Single positivity conditions for spinless fermions on a strip of four triangles

The c are fermion operators, and n = c†c. There are N particles. Enclose the lowest eigenvalue E₀ of
  (a) H = 6n₁n₂ + 6n₁n₃ + 3n₂n₃ + 3n₂n₄ + 3n₃n₄ + 3n₃n₅ + 3n₄n₅ + 6n₄n₆ + 6n₅n₆ − (c†₁c₂ + c†₁c₃ − c†₂c₃ + c†₂c₄ + c†₃c₄ + c†₃c₅ − c†₄c₅ + c†₄c₆ + c†₅c₆ + h.c.); N = 2
  (b) H = 2n₁n₂ + 2n₁n₃ + 2n₂n₃ + 2n₂n₄ + 2n₃n₄ + 2n₃n₅ + 2n₄n₅ + 2n₄n₆ + 2n₅n₆ + (c†₁c₂ + c†₁c₃ + c†₂c₃ − c†₂c₄ − c†₃c₄ − c†₃c₅ + c†₄c₅ + c†₄c₆ + c†₅c₆ + h.c.); N = 4

Bounds are rounded outwards (lower ones down, upper ones up). Percentages come from the rounded numbers as printed.

(a) H is unchanged by complex conjugation and the site permutation (1 6)(2 5)(3 4). Average the ground state over the group that these generate, and write ≃ between operators that then have equal means. Then H ≃ −4c†₁c₂ − 4c†₁c₃ + 4c†₂c₃ − 4c†₂c₄ − 2c†₃c₄ + 12n₁n₂ + 12n₁n₃ + 6n₂n₃ + 6n₂n₄ + 3n₃n₄. The aim is to write this as a constant plus positive multiples of operators P with ⟨P⟩ ≥ 0. Below, |A|² is A†A. The standard conditions D, Q and G are A†A for A made of cc, c†c† and c†c, while T1 and T2 are A†A + AA† for ccc and c†cc.

With inequalities on single sites and bonds, the operators are
  P₁ = 2 − Σn ≃ 2 − 2n₁ − 2n₂ − 2n₃ (mean 0)
  P₂ = n₁n₂ (D)
  P₃ = |n₁(1 − n₂) − c†₁c₂|² = n₁ + n₂ − 2n₁n₂ − (c†₁c₂ + h.c.) ≃ n₁ + n₂ − 2c†₁c₂ − 2n₁n₂
  P₄ = n₁n₃ (D)
  P₅ = |2n₁(1 − n₃) − c†₁c₃|² = 4n₁ + n₃ − 5n₁n₃ − (2c†₁c₃ + h.c.) ≃ 4n₁ + n₃ − 4c†₁c₃ − 5n₁n₃
  P₆ = n₂n₃ (D)
  P₇ = |n₂(1 − n₃) + c†₂c₃|² = n₂ + n₃ − 2n₂n₃ + (c†₂c₃ + h.c.) ≃ n₂ + n₃ + 2c†₂c₃ − 2n₂n₃
  P₈ = n₂n₄ (D)
  P₉ = |n₂(1 − n₄) − c†₂c₄|² = n₂ + n₄ − 2n₂n₄ − (c†₂c₄ + h.c.) ≃ n₂ + n₃ − 2c†₂c₄ − 2n₂n₄
  P₁₀ = n₃n₄ (D)
  P₁₁ = (1 − n₃)(1 − n₄) = 1 − n₃ − n₄ + n₃n₄ ≃ 1 − 2n₃ + n₃n₄ (Q)
  P₁₂ = |n₃(1 − n₄) − c†₃c₄|² = n₃ + n₄ − 2n₃n₄ − (c†₃c₄ + h.c.) ≃ 2n₃ − 2c†₃c₄ − 2n₃n₄
Then 2H ≃ 6P₁ + 32P₂ + 4P₃ + 34P₄ + 2P₅ + 20P₆ + 4P₇ + 20P₈ + 4P₉ + 9P₁₀ + P₁₁ + 2P₁₂ − 13, so E₀ ≥ −13/2 = −6.5.

Allowing triangles too, the new operators are
  P₁₃ = |n₁(1 − n₃) − c†₁c₃|² = n₁ + n₃ − 2n₁n₃ − (c†₁c₃ + h.c.) ≃ n₁ + n₃ − 2c†₁c₃ − 2n₁n₃
  P₁₄ = |2c₁ − c₂ − c₃|² = 4n₁ + n₂ + n₃ − (2c†₁c₂ + 2c†₁c₃ − c†₂c₃ + h.c.) ≃ 4n₁ + n₂ + n₃ − 4c†₁c₂ − 4c†₁c₃ + 2c†₂c₃
  P₁₅ = |2c₁ − 2c₂ − c₃|² = 4n₁ + 4n₂ + n₃ − (4c†₁c₂ + 2c†₁c₃ − 2c†₂c₃ + h.c.) ≃ 4n₁ + 4n₂ + n₃ − 8c†₁c₂ − 4c†₁c₃ + 4c†₂c₃
  P₁₆ = n₁n₂n₃ + (1 − n₁)(1 − n₂)(1 − n₃) = 1 − n₁ − n₂ − n₃ + n₁n₂ + n₁n₃ + n₂n₃ (T1)
  P₁₇ = |2c₂ + c₃ − 2c₄|² = 4n₂ + n₃ + 4n₄ + (2c†₂c₃ − 4c†₂c₄ − 2c†₃c₄ + h.c.) ≃ 4n₂ + 5n₃ + 4c†₂c₃ − 8c†₂c₄ − 4c†₃c₄
  P₁₈ = n₂n₃n₄ + (1 − n₂)(1 − n₃)(1 − n₄) = 1 − n₂ − n₃ − n₄ + n₂n₃ + n₂n₄ + n₃n₄ ≃ 1 − n₂ − 2n₃ + n₂n₃ + n₂n₄ + n₃n₄ (T1)
Then 10H ≃ 86P₂ + 98P₄ + 24P₆ + 58P₈ + 28P₁₀ + 6P₁₃ + 4P₁₄ + 3P₁₅ + 34P₁₆ + 5P₁₇ + 2P₁₈ − 36, so E₀ ≥ −18/5 = −3.6.

For an upper bound, take the state (unnormalized; a ket lists its sites' occupations, and its own creation operators stand in the order of those sites):
  |101000⟩ − |100100⟩ + 6|100010⟩ + 5|100001⟩ + 2|011000⟩ + 7|010010⟩ + 6|010001⟩ − |001100⟩ − |001001⟩ + 2|000110⟩ + |000101⟩ on sites 1, 2, 3, 4, 5 and 6, with ⟨c†₁c₂⟩ = ⟨c†₅c₆⟩ = 74/159, ⟨c†₁c₃⟩ = ⟨c†₄c₆⟩ = −4/159, ⟨c†₂c₃⟩ = ⟨c†₄c₅⟩ = −2/53, ⟨c†₂c₄⟩ = ⟨c†₃c₅⟩ = 22/159, ⟨c†₃c₄⟩ = −2/159, ⟨n₁n₂⟩ = ⟨n₂n₄⟩ = ⟨n₃n₅⟩ = ⟨n₅n₆⟩ = 0, ⟨n₁n₃⟩ = ⟨n₃n₄⟩ = ⟨n₄n₆⟩ = 1/159, ⟨n₂n₃⟩ = ⟨n₄n₅⟩ = 4/159
This gives −4·(74/159) − 4·(−4/159) + 4·(−2/53) − 4·(22/159) − 2·(−2/159) = −388/159 from the hopping and 15·(1/159) + 6·(4/159) = 13/53 from the interaction. So ⟨H⟩ = −349/159 ≤ −2.1949.

Hence −3.6 ≤ E₀ ≤ −2.1949, a gap of 58% of the energy that the trial state gains by hopping (2.440). Numerically (uncertified) E₀ ≈ −2.2305, so the lower bound has 97% of the slack.

(b) Average as before. Then H ≃ 4c†₁c₂ + 4c†₁c₃ + 4c†₂c₃ − 4c†₂c₄ − 2c†₃c₄ + 4n₁n₂ + 4n₁n₃ + 4n₂n₃ + 4n₂n₄ + 2n₃n₄.

With inequalities on single sites and bonds, the operators are
  P₁ = Σn − 4 ≃ −4 + 2n₁ + 2n₂ + 2n₃ (mean 0)
  P₂ = (1 − n₁)(1 − n₂) = 1 − n₁ − n₂ + n₁n₂ (Q)
  P₃ = |n₁(1 − n₂) + 2c†₁c₂|² = n₁ + 4n₂ − 5n₁n₂ + (2c†₁c₂ + h.c.) ≃ n₁ + 4n₂ + 4c†₁c₂ − 5n₁n₂
  P₄ = (1 − n₁)(1 − n₃) = 1 − n₁ − n₃ + n₁n₃ (Q)
  P₅ = |n₁(1 − n₃) + 2c†₁c₃|² = n₁ + 4n₃ − 5n₁n₃ + (2c†₁c₃ + h.c.) ≃ n₁ + 4n₃ + 4c†₁c₃ − 5n₁n₃
  P₆ = |n₁(1 − n₃) + 3c†₁c₃|² = n₁ + 9n₃ − 10n₁n₃ + (3c†₁c₃ + h.c.) ≃ n₁ + 9n₃ + 6c†₁c₃ − 10n₁n₃
  P₇ = (1 − n₂)(1 − n₃) = 1 − n₂ − n₃ + n₂n₃ (Q)
  P₈ = |n₂(1 − n₃) + c†₂c₃|² = n₂ + n₃ − 2n₂n₃ + (c†₂c₃ + h.c.) ≃ n₂ + n₃ + 2c†₂c₃ − 2n₂n₃
  P₉ = (1 − n₂)(1 − n₄) = 1 − n₂ − n₄ + n₂n₄ ≃ 1 − n₂ − n₃ + n₂n₄ (Q)
  P₁₀ = |n₂(1 − n₄) − c†₂c₄|² = n₂ + n₄ − 2n₂n₄ − (c†₂c₄ + h.c.) ≃ n₂ + n₃ − 2c†₂c₄ − 2n₂n₄
  P₁₁ = n₃n₄ (D)
  P₁₂ = (1 − n₃)(1 − n₄) = 1 − n₃ − n₄ + n₃n₄ ≃ 1 − 2n₃ + n₃n₄ (Q)
  P₁₃ = |n₃(1 − n₄) − c†₃c₄|² = n₃ + n₄ − 2n₃n₄ − (c†₃c₄ + h.c.) ≃ 2n₃ − 2c†₃c₄ − 2n₃n₄
Then 12H ≃ 102P₁ + 108P₂ + 12P₃ + 118P₄ + 6P₅ + 4P₆ + 96P₇ + 24P₈ + 96P₉ + 24P₁₀ + 35P₁₁ + 13P₁₂ + 12P₁₃ − 23, so E₀ ≥ −23/12 ≥ −1.9167.

Allowing triangles too, the new operators are
  P₁₄ = |n₁(1 − n₂) + c†₁c₂|² = n₁ + n₂ − 2n₁n₂ + (c†₁c₂ + h.c.) ≃ n₁ + n₂ + 2c†₁c₂ − 2n₁n₂
  P₁₅ = |n₁(1 − n₃) + c†₁c₃|² = n₁ + n₃ − 2n₁n₃ + (c†₁c₃ + h.c.) ≃ n₁ + n₃ + 2c†₁c₃ − 2n₁n₃
  P₁₆ = n₁n₂n₃ + (1 − n₁)(1 − n₂)(1 − n₃) = 1 − n₁ − n₂ − n₃ + n₁n₂ + n₁n₃ + n₂n₃ (T1)
  P₁₇ = |c₂ + c₃ − c₄|² = n₂ + n₃ + n₄ + (c†₂c₃ − c†₂c₄ − c†₃c₄ + h.c.) ≃ n₂ + 2n₃ + 2c†₂c₃ − 2c†₂c₄ − 2c†₃c₄
  P₁₈ = |2c†₂ − c†₃ + c†₄|² = 6 − 4n₂ − n₃ − n₄ + (2c†₂c₃ − 2c†₂c₄ + c†₃c₄ + h.c.) ≃ 6 − 4n₂ − 2n₃ + 4c†₂c₃ − 4c†₂c₄ + 2c†₃c₄
  P₁₉ = n₂n₃n₄ + (1 − n₂)(1 − n₃)(1 − n₄) = 1 − n₂ − n₃ − n₄ + n₂n₃ + n₂n₄ + n₃n₄ ≃ 1 − n₂ − 2n₃ + n₂n₃ + n₂n₄ + n₃n₄ (T1)
Then 3H ≃ 15P₁ + 18P₂ + 18P₄ + 6P₉ + 6P₁₄ + 6P₁₅ + 6P₁₆ + 4P₁₇ + P₁₈ + 6P₁₉, so E₀ ≥ 0.

For an upper bound, take the state:
  |111010⟩ + 4|110110⟩ − 4|110101⟩ + 7|110011⟩ − 2|101110⟩ + 3|101101⟩ − 4|101011⟩ + |011110⟩ − 2|011101⟩ + 4|011011⟩ + |010111⟩ on sites 1, 2, 3, 4, 5 and 6, with ⟨c†₁c₂⟩ = ⟨c†₅c₆⟩ = −24/133, ⟨c†₁c₃⟩ = ⟨c†₄c₆⟩ = −40/133, ⟨c†₂c₃⟩ = ⟨c†₄c₅⟩ = −48/133, ⟨c†₂c₄⟩ = ⟨c†₃c₅⟩ = 2/133, ⟨c†₃c₄⟩ = 8/133, ⟨n₁n₂⟩ = ⟨n₅n₆⟩ = 82/133, ⟨n₁n₃⟩ = ⟨n₄n₆⟩ = 30/133, ⟨n₂n₃⟩ = ⟨n₄n₅⟩ = 22/133, ⟨n₂n₄⟩ = ⟨n₃n₅⟩ = 2/7, ⟨n₃n₄⟩ = 18/133
This gives 4·(−24/133) + 4·(−40/133) + 4·(−48/133) − 4·(2/133) − 2·(8/133) = −472/133 from the hopping and 4·(82/133) + 4·(30/133) + 4·(22/133) + 4·(2/7) + 2·(18/133) = 724/133 from the interaction. So ⟨H⟩ = 36/19 ≤ 1.8948.

Hence 0 ≤ E₀ ≤ 1.8948, a gap of 53% of the energy that the trial state gains by hopping (3.549). Numerically E₀ ≈ 1.8286, so the lower bound has 97% of the slack.